Sum-rule bounds on the frontier π polarizability of benzofuran

Benzofuran, C₈H₆O, has the SMILES c1ccc2occc2c1, whose order numbers its heavy atoms. It is held planar, with these (y, z) in Å: C1 (0.54, −1.97), C2 (−0.87, −1.93), C3 (−1.55, −0.72), C4 (−0.77, 0.44), O5 (−1.24, 1.72), C6 (−0.13, 2.53), C7 (1.02, 1.82), C8 (0.64, 0.43), C9 (1.30, −0.81). Hydrogens lie on the outer bisectors, with C–H = 1.09 Å. Ĥ is the Coulomb Hamiltonian of 8 of its 10 valence π electrons (54 electrons in all are frozen) in 8 orbitals: π₂² π₃² π₄² π₅² of Hartree–Fock (RHF) in 6-31G, and the 4 virtual π combinations closest to the STO-3G space. Its rounded integrals define a finite-basis problem, not the continuum one. Energies are in Eh, with totals counted from E(RHF) = −381.130 Eh. The Fock levels are π₂ −0.492, π₃ −0.410 (34% on C7), π₄ −0.327 (30% on C1), π₅ −0.305 (22% each on C2 and C6), π₆ 0.191 (23% on C6), π₇ 0.234, π₈ 0.313 (33% on C7) and π₉ 0.463 (21% on C8). Percentages are uncertified weights of orbitals on atoms and, below, of vectors in excitations i → a of the RHF determinant (only the largest are listed).

ψ is the lowest of 1764 ¹A′ states (in Cs). An excited state n, at ω above it, has strength s = |⟨n|Z|ψ⟩|², where Z sums the electrons' coordinates. Bound α_zz = 2Σs/ω, and likewise α_yy, in atomic units, from the sums m_k = Σsωᵏ, which are expectation values in ψ, and a sharp floor under ω. Bounds are rounded outwards. Widths are taken from the printed bounds; other table entries, intermediate steps and diagnostics use unrounded values.

Z takes ψ into 1763 excited ¹A′ states, as 50% π₅ → π₆ and 29% π₄ → π₇. The lowest (37% π₄ → π₆) has ω ≥ Δ = 0.232. Both ψ and Δ come from an untimed diagonalization, and are then verified. The sums are m₀ = 7.20413, m₁ = 2.88429, m₂ = 1.19943 and m₃ = 0.534767. Putting every ω at Δ gives Unsöld's α_zz ≤ 2m₀/Δ = 14.408/0.232 ≈ 62.2. The mean is a₁ = m₁/m₀ = 0.40037, so by convexity α_zz ≥ 14.408/0.40037 ≈ 35.9. With the variance b₁² = m₂/m₀ − a₁² ≈ 0.00620, the worst case is a 2×2 matrix with elements a₁, b₁ and a* that has one level at Δ. That needs a* = 0.232 + 0.00620/(0.40037 − 0.232) ≈ 0.2688, so α_zz ≤ 14.408/(0.40037 − 0.00620/0.2688) ≈ 38.2. From m₃ the true element is a₂ ≈ 0.8211, and 14.408/(0.40037 − 0.00620/0.8211) ≈ 36.67 is a lower bound again. In general the sums through m_2k fix k Lanczos steps, and α_zz = 2m₀/(a₁ − b₁²/(a₂ − b₂²/…)). As the derivatives of 1/ω alternate in sign, this is too low when cut off after a_k (Gauss), and too high when closed by the a* that puts a pole at Δ (Radau):
k | a_k | b_k | a* | α_zz ≥ | ≤ | width/middle
1 | 0.4004 | 0.07874 | 0.2688 | 35.9 | 38.2 | 6.2%
2 | 0.8211 | 0.2812 | 0.3752 | 36.67 | 36.93 | 0.71%
3 | 0.8918 | 0.4238 | 0.5797 | 36.764 | 36.820 | 0.15%
4 | 1.185 | 0.5351 | 0.7053 | 36.785 | 36.801 | 0.043%
5 | 1.528 | 0.6529 | 0.7504 | 36.7900 | 36.7943 | 0.012%

The 5 steps take 19 ms. At k = 2, Gauss puts the rounded strengths 6.976 at 0.386 and 0.229 at 0.835, and Radau 0.310 at 0.232, 6.782 at 0.399 and 0.112 at 0.966. The uncertified spectrum's main lines are 1.37 at 0.341 (65% π₅ → π₆), 2.97 at 0.394 (57% π₄ → π₇) and 1.02 at 0.402 (16% π₂ → π₇). Radau's pole at Δ gives 7.2% of its bound, but the real level only 0.37% of α_zz. The upper side has 54% of the unrounded slack. The oscillator strengths sum to 2m₁ = 5.77, against 8 active electrons.

Y takes ψ into 1763 excited ¹A′ states, as 30% π₄ → π₆, 20% π₅ → π₇ and 13% π₃ → π₈. The lowest (37% π₄ → π₆) has ω ≥ Δ = 0.232. Here m₀ = 6.158, so α_yy ≤ 12.32/0.232 ≈ 54, and then:
k | a_k | b_k | a* | α_yy ≥ | ≤ | width/middle
1 | 0.4582 | 0.09184 | 0.2693 | 26.8 | 28.9 | 7.5%
2 | 0.7270 | 0.2930 | 0.4195 | 27.57 | 27.86 | 1.0%
3 | 0.9201 | 0.3688 | 0.5037 | 27.682 | 27.737 | 0.20%

By each table's last row, the difference α_zz − α_yy lies in [9.0530, 9.1123], and its sign is settled at k = 1. At a frequency ν < 0.232, 2/ω becomes 1/(ω − ν) + 1/(ω + ν). At k = 5, the ν² coefficient of α_zz lies in [249.63, 250.49], and α_zz(ν) in:
ν | k = 1 | k = 2 | k = 5
0.07 | [37.1, 40.1] | [37.91, 38.28] | [38.0570, 38.0668]
0.14 | [41.0, 47.7] | [42.1, 43.3] | [42.470, 42.531]
0.21 | [49.6, 96.9] | [51.8, 62.2] | [52.8, 54.2]